21 spin-polarized electrons on Haldane's sphere at 2l = 36 with Coulomb repulsion in the n = 1 level

N = 21 spin-polarized electrons share the 37 orbitals of one Landau level on a sphere, a finite shell with l = 18. That is the value 2l = (5/3) N + 1 of Jain's ν = 3/5 state. With n_m the number of pairs of angular momentum 2l − m (m odd), and Haldane's pseudopotentials V_m as coefficients,
H = 0.4473 n₁ + 0.3464 n₃ + 0.2587 n₅ + 0.2188 n₇ + 0.1947 n₉ + 0.1782 n₁₁ + 0.1663 n₁₃ + 0.1572 n₁₅ + 0.1501 n₁₇ + 0.1444 n₁₉ + 0.1399 n₂₁ + 0.1363 n₂₃ + 0.1333 n₂₅ + 0.131 n₂₇ + 0.1292 n₂₉ + 0.1279 n₃₁ + 0.127 n₃₃ + 0.1265 n₃₅.
These are the rounded values for 1/r (in units of e²/εℓ) in the n = 1 Landau level, with r the chord in magnetic lengths ℓ and radius √17. There is no neutralizing background. Bound the ground-state energy E.

Bounds are rounded outwards (lower ones down, upper ones up), and the certificate's constant down. Gaps come from the printed numbers.

The 18 numbers n_m ≥ 0 sum to 210. Spread evenly over the pair states they give 46.553, the mean energy of all 1.3×10¹⁰ states. The occupations 1100000111111111110000000001111111100 of the L_z orbitals give E ≤ 45.330. An unrestricted determinant (0.5 s) gives E ≤ 45.258. Gaps to the best upper bound are given as shares of the 1.295 gained below that mean.

Minimizing ⟨H⟩ over mean n_m, under conditions that every state obeys, bounds E from below. The rank-k density multipole has the square G_k = 21 + 2 Σ R_k(m) n_m ≥ 0, where the 6j symbol in R_k(m) = 37(−1)^m{18 18 36−m; 18 18 k} makes it a polynomial in x = (36 − m)(37 − m)/684 − 1: R₁ = x, R₂ = (684 x² + x − 228)/455. The 16 holes form h_m = n_m − (5/37) w_m ≥ 0 pairs in a channel of w_m states, so n₁ ≥ 355/37, n₃ ≥ 335/37, n₅ ≥ 315/37 and so on.
With G₁ alone, the minimum 37.416 has n₁₁ = 1467/7 and n₁₃ = 3/7, where R₁ ≈ −0.050, −0.193 and G₁ = 0. Dually, with rounded multipliers, every V_m ≥ 0.1823 + 0.0831 R₁, and Σ R_k n_m ≥ −10.5, so E ≥ 210·0.1823 − 10.5·0.0831 ≥ 37.410.
With G₁ and G₂ alone, the minimum 40.931 has n₇ ≈ 149.53, n₉ ≈ 8.28 and n₃₅ ≈ 52.19, where R₂ ≈ −0.389, −0.484, 0.991 and G₁ = G₂ = 0. Dually, again with rounded multipliers, every V_m ≥ 0.2030 + 0.1199 R₁ + 0.0434 R₂, so E ≥ 210·0.2030 − 10.5·0.1633 ≥ 40.915.
With G₁, …, G₃ alone, the minimum 43.604 has n₁ = 315/53, n₅ ≈ 102.83, n₁₉ ≈ 40.42 and n₂₁ ≈ 60.81, where R₃ ≈ 0.241, −0.450, 0.409, 0.293 and G₁ = G₂ = G₃ = 0.
With G₁, …, G₄ alone, the minimum 44.369 has n₁ ≈ 15.12, n₅ ≈ 79.43, n₁₅ ≈ 28.77, n₁₇ ≈ 66.54 and n₃₅ ≈ 20.15, where R₄ ≈ −0.065, −0.218, 0.035, −0.191, 0.971 and G₁ = G₂ = G₃ = G₄ = 0.
Each row gives the bound, and the multipole that its minimum violates most, both from unrounded n_m.
conditions | E ≥ | gap | worst multipole | time
G_k, k ≤ 1 | 37.416 | 606% | G₂ = −188 | <1 ms
G_k, k ≤ 2 | 40.931 | 334% | G₃ = −193 | 1 ms
G_k, k ≤ 3 | 43.604 | 128% | G₄ = −106 | 2 ms
G_k, k ≤ 4 | 44.369 | 69% | G₁₇ = −58 | 3 ms
G_k, k ≤ 5 | 44.456 | 62% | G₈ = −84 | 4 ms
G_k, k ≤ 6 | 44.456 | 62% | G₈ = −84 | 4 ms
G_k, k ≤ 8 | 44.463 | 61% | G₉ = −72 | 5 ms
G_k, k ≤ 10 | 44.592 | 51% | G₁₁ = −34 | 7 ms
G_k, k ≤ 12 | 44.624 | 49% | G₁₇ = −27 | 10 ms
G_k, k ≤ 16 | 44.633 | 48% | G₁₇ = −43 | 30 ms
G_k, k ≤ 20 | 44.645 | 47% | G₂₄ = −24 | 60 ms
G_k, k ≤ 28 | 44.648 | 47% | G₃₄ = −2.8 | 0.1 s
G_k, k ≤ 36 | 44.649 | 47% | all ≥ 0 | 0.1 s
all G_k, holes | 44.687 | 44% | all ≥ 0 | 0.2 s
Onsager's choice, subtracting the potential's own multipole expansion, gives 43.042 (gap 171%).

A rounded certificate for the full linear program subtracts
0.08789 G₁ + 0.0541 G₂ + 0.02523 G₃ + 0.00707 G₄ + 0.00156 G₇ + 0.00219 G₈ + 0.00132 G₉ + 0.00024 G₁₀ + 0.00132 G₁₆ + 0.00214 G₁₇ + 0.00224 G₁₈ + 0.0015 G₁₉ + 0.00001 G₂₀ + 0.00963 h₃ + 0.00089 h₂₅ + 0.0002 h₂₇ + 0.00068 h₃₁
from H, leaving the constant −3.831529 and pair energies ≥ 0.231034. So E ≥ 210·0.231034 − 3.831529 ≥ 44.685. The best trial state's excess of 0.573 over that sits, by unrounded values, in G₂ (22%), G₃ (18%), h₃ (15%), G₁ (13%), G₄ (10%) and G₈ (4%), with the other 18% in smaller terms. The unrounded certificate, which isn't printed, proves the stronger 44.687.

For cubic O, O†O + OO† has no three-body part, so it constrains the n_m too. Its positivity for O = a†a†a† (T1: 49 blocks up to 6×6, 0.1 s) gives 44.783 (gap 37%). Adding O = a†a†a (T2: 53 blocks up to 18×18, 0.4 s) gives 44.943 (gap 24%). In all, 44.943 ≤ E ≤ 45.258, with the lower bound from the run with T2, whose own certificate isn't printed.

The mean n_m for m ≤ 19 at each optimum, and the structure factor from all the unrounded n_m (uncertified):
m | x | spread evenly | linear program | + T1, T2 | best trial
1 | 0.84 | 22.39 | 17.07 | 17.60 | 18.35
3 | 0.64 | 21.13 | 9.05 | 14.87 | 18.21
5 | 0.45 | 19.86 | 42.85 | 27.97 | 21.93
7 | 0.27 | 18.60 | 17.16 | 22.18 | 21.97
9 | 0.11 | 17.34 | 15.44 | 18.19 | 19.63
11 | −0.05 | 16.08 | 11.34 | 14.85 | 15.90
13 | −0.19 | 14.82 | 7.16 | 12.44 | 13.21
15 | −0.32 | 13.56 | 17.17 | 11.66 | 11.88
17 | −0.44 | 12.30 | 13.40 | 11.95 | 11.48
19 | −0.55 | 11.04 | 19.93 | 12.02 | 11.36
G_k/21 for k = 1, …, 12, linear program: 0, 0, 0, 0, 0.99, 2.37, 0, 0, 0, 0, 0.85, 1.38.
+ T1, T2: 0.00, 0.03, 0.08, 0.23, 1.42, 0.79, 0.43, 0.31, 0.31, 0.47, 0.69, 0.83.
Best trial: 0.04, 0.11, 0.19, 0.39, 1.18, 0.46, 0.45, 0.49, 0.54, 0.54, 0.56, 0.57.

Adding ⟨H⟩ ≤ 45.258 and extremizing each quantity proves that every ground state has 11.80 ≤ ⟨n₁⟩ ≤ 22.29, 11.89 ≤ ⟨n₃⟩ ≤ 32.38, 0.96 ≤ ⟨G₅⟩ ≤ 38.17 and G₁ ≤ 3.60. As L(L + 1) = 342 G₁, its angular momentum is L ≤ 34, out of a possible 168.